Is there a complete gap above band 2 of a rectangular lattice with plane group p2mg?

An atom in the infinite continuum has H = −∇² + V with

V = −1.5 sin x sin y − 1.5 sin x sin 2y.

The coordinates are the phases bᵢ·r of the cell's reciprocal basis, so ∇² = ∂x² + 0.5∂y², with energies in units of ħ²b₁²/2m. Reciprocal vectors G = (h, j) have integer entries, and |G|² = h² + 0.5j². Bound Δ = min E₃(k) − max E₂(k), over the whole Brillouin zone of the primitive cell.

Bounds are rounded outwards (lower ones down, upper ones up), and squared distances are rounded up. Percentages and bounds on Δ come from the printed numbers, unless marked “before rounding” or “by slope”.

Term by term V ≥ −(1.5×1 + 1.5×1) = −3, and subdividing the cell proves V ≥ v = −2.65. Treated as separate oscillators (uncertified), the wells give Δ ≈ 1.2.

well at (in units of π) | per primitive cell | V | curvatures κ | quanta √(2κ) | lowest level
(1/2, 0.30) | 2 | −2.64 | 2.64, 3.47 | 2.30, 2.63 | −0.18
(1/2, 1.18) | 2 | −0.55 | 0.554, 2.32 | 1.05, 2.15 | 1.05

Symmetry and time reversal leave 1/4 of the zone, a quadrilateral with corners Γ = (0, 0), Y = (0, 1/2), X = (1/2, 0) and S = (1/2, 1/2), where |k|² ≤ 3/8. Plane waves up to a cutoff give upper bounds. On the rest H(k) ≥ d(G) = (|G| − |k|max)² − 2.65. If every d exceeds 0.6, subtracting Σ V|G⟩⟨G|V/(d − 0.6) over them (Schur) gives a lower matrix, whose levels below 0.6 are lower bounds at every k. Where a coarse search puts the edges, the two matrices give:

G² up to | waves | least d | E₂ at Γ | E₃ at Γ
2 | 11 | (√3 − 0.612)² − 2.65 ≈ −1.4 | ≤ −0.295, no lower bound | ≤ 0.384, no lower bound
5.5 | 27 | (√6 − 0.612)² − 2.65 ≈ 0.7 | [−2.850, −0.434] | [−1.076, 0.325]
11 | 51 | (√12 − 0.612)² − 2.65 ≈ 5.5 | [−0.4744, −0.4711] | [0.3214, 0.3229]
22 | 101 | (√24 − 0.612)² − 2.65 ≈ 15.7 | [−0.472498, −0.472494] | [0.322235, 0.322237]

With 101 waves, the symmetry points and corners show that Δ ≤ 0.323 + 0.473 = 0.796:

k | levels for V = 0 | lower bands, roughly | E₂ | E₃
Γ | 0, 1/2 (×2) | −0.64 | [−0.473, −0.472] | [0.322, 0.323]
Y | 1/8 (×2), 9/8 (×6) | −0.63 | [−0.498, −0.497] | [0.364, 0.365]
X | 1/4 (×2), 3/4 (×4) | −0.55 | [−0.555, −0.554] | [0.523, 0.524]
S | 3/8 (×4) | −0.55 | [−0.554, −0.553] | [0.455, 0.456]

In between, use that H(k) − |k|² is affine in k. Cut the domain into six cells and freeze the two lowest states of each centre. Their top Ritz value is at least E₂ and convex in k, so the corners prove E₂ ≤ −0.418:

corners | top Ritz value there
Γ, Y, (1/4, 1/4) | −0.418, −0.453, −0.466
Γ, (1/4, 0), (1/4, 1/4) | −0.430, −0.480, −0.475
(1/4, 0), X, (1/4, 1/4) | −0.482, −0.515, −0.474
(1/4, 1/4), Y, (1/4, 1/2) | −0.474, −0.459, −0.498
(1/4, 1/4), (1/4, 1/2), S | −0.481, −0.497, −0.511
(1/4, 1/4), X, S | −0.468, −0.505, −0.504

For E₃, cut the domain afresh, and in each cell add to the lower matrix a large multiple of the projector on the centre's two lowest states. That has rank two, so the least eigenvalue μ is still at most E₃. For any point c, μ − |k − c|² is concave in k, so its least value at the corners bounds the whole cell. With rounded entries this gives E₃ ≥ 0.312:

corners | μ there | c | squared distance to c | least difference
Γ, (0, 1/4), (1/8, 1/8) | 0.315, 0.337, 0.339 | (0, 0.04) | 0.001, 0.023, 0.020 | 0.314
Γ, X, (1/4, 1/4) | 0.319, 0.501, 0.363 | (0.07, 0.06) | 0.007, 0.187, 0.051 | 0.312
(0, 1/4), Y, (1/4, 1/4) | 0.341, 0.359, 0.361 | (0.09, 0.3) | 0.010, 0.029, 0.027 | 0.330
(1/8, 1/8), (0, 1/4), (1/4, 1/4) | 0.337, 0.341, 0.370 | (0.07, 0.18) | 0.005, 0.008, 0.035 | 0.332
(1/4, 1/4), Y, S | 0.365, 0.360, 0.412 | (0.2, 0.5) | 0.034, 0.040, 0.090 | 0.320
(1/4, 1/4), X, S | 0.365, 0.510, 0.428 | (0.29, 0.29) | 0.003, 0.087, 0.067 | 0.361

Conversely, E₂ ≥ −0.472498 at Γ and E₃ ≤ 0.322237 there too, so Δ ≤ 0.794735. The slack is the distance to that, as a share of its size. Now bisect the worst cell repeatedly, each half keeping its parent's bound if that is better. Here the corner values and distances aren't rounded. For comparison, the last column uses only that √(E + 2.65) has slope at most 1 in k, with at least as many cells.

cells | max E₂ ≤ | min E₃ ≥ | Δ ≥ | slack | time | Δ ≥, by slope
2 + 2 | −0.314 | 0.231 | 0.545 | 31% | 22 ms | −1.408
6 + 6 | −0.418 | 0.313 | 0.731 | 8.0% | 88 ms | −0.420
24 + 24 | −0.4705 | 0.3222 | 0.7927 | 0.26% | 0.4 s | 0.183
100 + 24 | −0.472494 | 0.322216 | 0.794710 | 0.0031% | 0.8 s | 0.526

So 0.794710 ≤ Δ ≤ 0.794735, and the gap is complete. Before rounding, the cutoff's uncertainty in the two levels behind the upper bound makes up 18% of this interval. Discarding the cells whose bounds rule them out puts the maximum within 0.0096 of Γ and the minimum within 0.032 of Γ, up to symmetry. The oscillator estimate is about 1.5 times the gap.

The same proof at other depths gives:

V scaled by | max E₂ | min E₃ | Δ
0.25 | [0.410, 0.411] | [0.436, 0.438] | [0.025, 0.028]
0.5 | [0.181, 0.182] | [0.417, 0.418] | [0.235, 0.237]
0.75 | [−0.122, −0.121] | [0.364, 0.365] | [0.485, 0.487]
1 | [−0.472498, −0.472494] | [0.322216, 0.322237] | [0.794710, 0.794735]